Band minimum with Rashba spin–orbit coupling, in a square lattice with plane group p4mm

A spin-½ particle in the infinite plane has H = p² + 0.8 p₁σy − 0.8 p₂σx + V, where p₁ and p₂ are the components of −i∇ along ∇x and across it (on the side of ∇y), and

V = −0.2 C₁ − 0.2 C₂ + 0.1 C₃
C₁ = cos x + cos y
C₂ = cos x cos y
C₃ = cos 2x + cos 2y

Lengths are in units of a/2π and energies of (2πħ/a)²/2m, for a square of side a. Reciprocal vectors G = (h, j) have integer entries, and |G|² = h² + j². Bound its least energy E₁ over all Bloch vectors.

Bounds are rounded outwards (lower ones down, upper ones up), and squared distances are rounded up. Percentages come from the printed numbers.

Term by term V ≥ −(0.2×2 + 0.2×1 + 0.1×2) = −0.8, and subdividing the cell proves V ≥ v = −0.401. First bound E₀, the least energy of p² + V, whose eigenfunction is positive and so fully symmetric.

function | t = p² | mean square
f₁ = 1 | 0 | 1
f₂ = cos x + cos y | 1 | 1
f₃ = cos x cos y | 2 | 1/4
f₄ = cos 2x + cos 2y | 4 | 1
f₅ = cos 2x cos y + cos x cos 2y | 5 | 1/2
f₆ = cos 3x + cos 3y | 9 | 1

C₁f₁ = f₂
C₂f₁ = f₃
C₃f₁ = f₄
Vf₁ = −0.2 f₂ − 0.2 f₃ + 0.1 f₄
C₁f₂ = f₁ + 2 f₃ + (1/2) f₄
C₂f₂ = (1/2) f₂ + (1/2) f₅
C₃f₂ = (1/2) f₂ + f₅ + (1/2) f₆
Vf₂ = −0.2 f₁ − 0.05 f₂ − 0.4 f₃ − 0.1 f₄ + 0.05 f₆

Orthogonal to f₁ and f₂, p² + V ≥ t + v ≥ 2 − 0.401 = 1.599. So E = −0.054 is a lower bound if the Schur complement of p² + V − E on f₁ and f₂ is nonnegative. Each other function lowers that by at most the product of its couplings over t + v − E, which leaves [[a, b], [b, c]], with
a = 0.054 − 0.01/1.653 − 0.01/3.653 ≥ 0.0452
c = 1.004 − 0.04/1.653 − 0.01/3.653 − 0.0025/8.653 ≥ 0.9767
|b| = |−0.2 − 0.02/1.653 + 0.01/3.653| ≤ 0.2094
As a > 0 and ac ≥ b², E₀ ≥ −0.054. From above, f₁ + u f₂ has energy (−0.4 u + 0.95 u²)/(1 + u²), and u = 0.2 gives E₀ ≤ −0.040. More functions give −0.0506 ≤ E₀ ≤ −0.0505.

Without V the least energy is min [p² − 0.8 |p|] = −0.16, so E₁ ≥ −0.561. Multiplying the minimizing spinor plane wave by that eigenfunction gives E₁ ≤ E₀ − 0.16 ≤ −0.210. Completing squares, H = (p₁ + 0.4σy)² + (p₂ − 0.4σx)² − 0.32 + V. A gauge field, even a matrix one, can't bring the kinetic energy below that of the spinor's modulus, so this diamagnetic inequality gives E₁ ≥ E₀ − 0.32 ≥ −0.371. Or give a share s of p² to the spin terms and the rest to V, and add the two parts' least energies. These rows include the best of s = 0.1, 0.2, …, 0.9:

s | spin part ≥ | lattice part ≥ | E₁ ≥
0.5 | −0.320 | −0.101 | −0.421
0.7 | −0.229 | −0.154 | −0.383
0.9 | −0.178 | −0.265 | −0.443

V's symmetries, with the spin turned to match, and time reversal leave 1/8 of the zone, a triangle with corners Γ = (0, 0), X = (1/2, 0) and M = (1/2, 1/2). Keep 74 spinor waves, and use H ≥ p² − 0.8 |p| − 0.401 on the rest, with |p| ≥ |G| − max |k|, in a Schur complement at energy 0.5, to get a lower matrix. Cut the domain into cells, and let μ be the lower matrix's least eigenvalue at k, which is at most the lowest band there. For any point c, μ − |k − c|² is concave in k, so its least value at the corners bounds the whole cell. With rounded entries, eight triangles give E₁ ≥ −0.253:

corners | μ there | c | squared distance to c | least difference
Γ, (1/4, 0), (1/4, 1/4) | −0.119, −0.211, −0.236 | (0.25, 0.18) | 0.095, 0.033, 0.005 | −0.244
(1/4, 0), (3/8, 1/8), (1/4, 1/4) | −0.211, −0.234, −0.236 | (0.29, 0.18) | 0.034, 0.011, 0.007 | −0.245
(1/4, 0), X, (3/8, 1/8) | −0.211, −0.218, −0.234 | (0.39, 0.08) | 0.026, 0.019, 0.003 | −0.237
(1/4, 1/4), (3/8, 1/8), (1/2, 1/4) | −0.236, −0.234, −0.238 | (0.38, 0.25) | 0.017, 0.016, 0.015 | −0.253
(1/4, 1/4), (3/8, 1/4), (3/8, 3/8) | −0.236, −0.241, −0.237 | (0.33, 0.3) | 0.009, 0.005, 0.008 | −0.246
(3/8, 1/8), X, (1/2, 1/4) | −0.234, −0.218, −0.238 | (0.48, 0.16) | 0.013, 0.026, 0.009 | −0.247
(3/8, 1/4), (1/2, 1/4), (3/8, 3/8) | −0.241, −0.238, −0.237 | (0.43, 0.3) | 0.006, 0.008, 0.009 | −0.247
(3/8, 3/8), (1/2, 1/4), M | −0.237, −0.238, −0.208 | (0.44, 0.32) | 0.008, 0.009, 0.036 | −0.247

Ritz's value at about (0.314, 0.314), found by the bisection below, gives E₁ ≤ −0.240906. The slack is the distance to the best upper bound, as a share of E₀ − E₁ ≈ 0.190. Now bisect the worst cell repeatedly, each half keeping its parent's bound if that is better. Here the corner values and distances aren't rounded.

method | E₁ ≥ | slack | time
diamagnetic | −0.371 | 68% | –
sharing, s = 0.7 | −0.383 | 75% | –
one triangle | −0.298 | 30% | 7 ms
eight triangles | −0.252 | 5.8% | 77 ms
30 triangles | −0.24133 | 0.22% | 0.3 s
120 triangles | −0.240908 | 0.0011% | 1.2 s

So −0.240908 ≤ E₁ ≤ −0.240906. At Γ the band is at least −0.119, so the minimum isn't there. The spin terms gain between 1.18 and 1.20 times what they do without V. At other couplings:

spin–orbit terms times | E₀ − E₁ | without V | a near-best k
0.5 | [0.044, 0.045] | 0.040 | (0.14, 0.14)
1 | [0.190, 0.191] | 0.160 | (0.31, 0.31)
1.5 | [0.442, 0.443] | 0.360 | (0.50, 0.47)